The ground-state spin of Ni₁₅ as a 15-site fragment of the kagome lattice

All 15 sites are Ni²⁺ (s = 1). H = Σ J Sᵢ·Sⱼ over 18 bonds (model values, cm⁻¹):
J = 10 on the path 5–6–…–11, 1–2, 1–3, 2–3, 2–4, 4–8, 4–9, 7–12, 8–12, 12–14, 13–14, 13–15, 14–15
Without diagonalizing, which total spin from 0 to 15 has the least energy E(S)? M is the total Sᶻ.

Bounds are rounded outwards (lower ones down, upper ones up). Differences and the percentage come from the printed bounds.

Lieb–Mattis fails on the loop 1–2–3–1, with its 3 antiferromagnetic bonds. A best collinear state turns 3, 4, 6, 10, 12, 13 down and frustrates 1–2, 7–8, 8–9, 14–15, for an energy −180 + 2×40 = −100 and |M| = 3. Others tie with it at |M| = 1 and 5. A matrix-product state certifies E(1) ≤ −179.89. Any sector with a lower bound above that is out.

Split H − 24M into solvable pieces, whose minima add up to a lower bound. S(A) sums the spins on the sites A, and a ⊗ b → c gives the sizes of two spins and of their sum. M′ is a piece's own M:
  4 S₁·S₃ − 8M′ is least at 1 ⊗ 1 → 1: 4×(−1) − 8×1 = −12; likewise S₁₃·S₁₅
  4 S₂·S₄ − 4M′ is least at 1 ⊗ 1 → 0: 4×(−2) − 4×0 = −8; likewise S₁₂·S₁₄
  6 S₅·S₆ − 12M′ is least at 1 ⊗ 1 → 1: 6×(−1) − 12×1 = −18; likewise S₁₀·S₁₁
  6 S₆·S₇ − 4M′ is least at 1 ⊗ 1 → 0: 6×(−2) − 4×0 = −12; likewise S₉·S₁₀
  2 S₂·S(1,4) − 4M′ is least at 1 ⊗ 2 → 1: 2×(−3) − 4×1 = −10; likewise S₂·S(3,4), S₁₄·S(12,13) and S₁₄·S(12,15)
  2 S₂·S(1,3,4) is least at 1 ⊗ 3 → 2: 2×(−4) = −8; likewise S₁₄·S(12,13,15)
  4 S₆·S(5,7) − 8M′ is least at 1 ⊗ 2 → 1: 4×(−3) − 8×1 = −20; likewise S₁₀·S(9,11)
  3 S(1,2,3)² − 12M′ is least at spin 1: 3×2 − 12×1 = −6; likewise S(13,14,15)²
  5 S(4,8,9)² − 12M′ is least at spin 1: 5×2 − 12×1 = −2; likewise S(7,8,12)²
Bonds in several pieces get their full J: 6 + 2×2 = 10 on 1–2; 6 + 4 = 10 on 1–3, 5–6, 6–7; 4 + 3×2 = 10 on 2–4 (and bonds equivalent by symmetry). The pieces' fields total 12 + 8 + 4 = 24 on 1, 3, 6, 7, 9, 10, 13, 15; 12 + 3×4 = 24 on 2, 4, 12, 14; 12 + 8 = 20 on 5, 11; 2×12 = 24 on 8. The field missing on single spins costs at most 2×4×1 = 8. Subtract the squares' s(s+1) terms, 96. The sum is −2×12 − 2×8 − 2×18 − 2×12 − 4×10 − 2×8 − 2×20 − 2×6 − 2×2 − 8 − 96 = −316, so at M = S, E(S) ≥ −316 + 24S. That reaches −179.89 at S ≈ 5.67, and excludes S ≥ 6.

A moment bound minimizes ⟨H⟩ requiring only ⟨O†O⟩ ≥ 0 for spin polynomials O of a given degree (at degree 3, scalars and vectors on connected sites), and that S² acts as S(S+1) in the moments used. Optimality adds two facts about a sector's lowest state: ⟨[H, Sᵢ·Sⱼ×Sₖ]⟩ = 0, and ⟨[O, [H, O]]⟩ ≥ 0 for O = Σ c Sᵢ·Sⱼ. Certified bounds on E(S) (costs are for S = 1), with a dash where one wasn't run:
S | multiplets | degree 1 (43 moments, <0.1 s) ≥ | degree 2 (1771, 5 s) ≥ | + optimality (1771, 7 s) ≥ | + degree 3 (3243, 26 s) ≥ | trial ≤
0 | 83,097 | −238.28 | −185.16 | −184.35 | −180.77 | −179.43
1 | 227,475 | −240.01 | −185.04 | −184.18 | −181.05 | −179.89
2 | 315,420 | −239.00 | −182.27 | −181.39 | −178.90 | −176.34
3 | 334,425 | −235.96 | −176.55 | – | – | –
4 | 295,659 | −230.71 | −167.75 | – | – | –
5 | 224,796 | −223.08 | −155.49 | – | – | –
The spins not listed are already excluded.

Degree 1 removes none; degree 2 removes S = 3, 4 and 5; optimality removes none; degree 3 removes S = 2. E(1) is enclosed to 1.16 cm⁻¹ (0.64% of 179.89). The bounds don't decide between S = 0 and 1. The trial energy for S = 0 is 0.46 cm⁻¹ above that for 1, and E(0) is enclosed to 1.34.

Uncertified mean ⟨Sᶻᵢ⟩ at M = S = 1 in the last relaxation (trial state in brackets): 0.16 (0.16) on {1,3,13,15}, −0.19 (−0.20) on {2,14}, 0.22 (0.25) on {4,12}, 0.32 (0.31) on {5,11}, −0.20 (−0.20) on {6,10}, 0.23 (0.25) on {7,9}, −0.40 (−0.44) on {8}. Over all sites they add up to M, apart from rounding.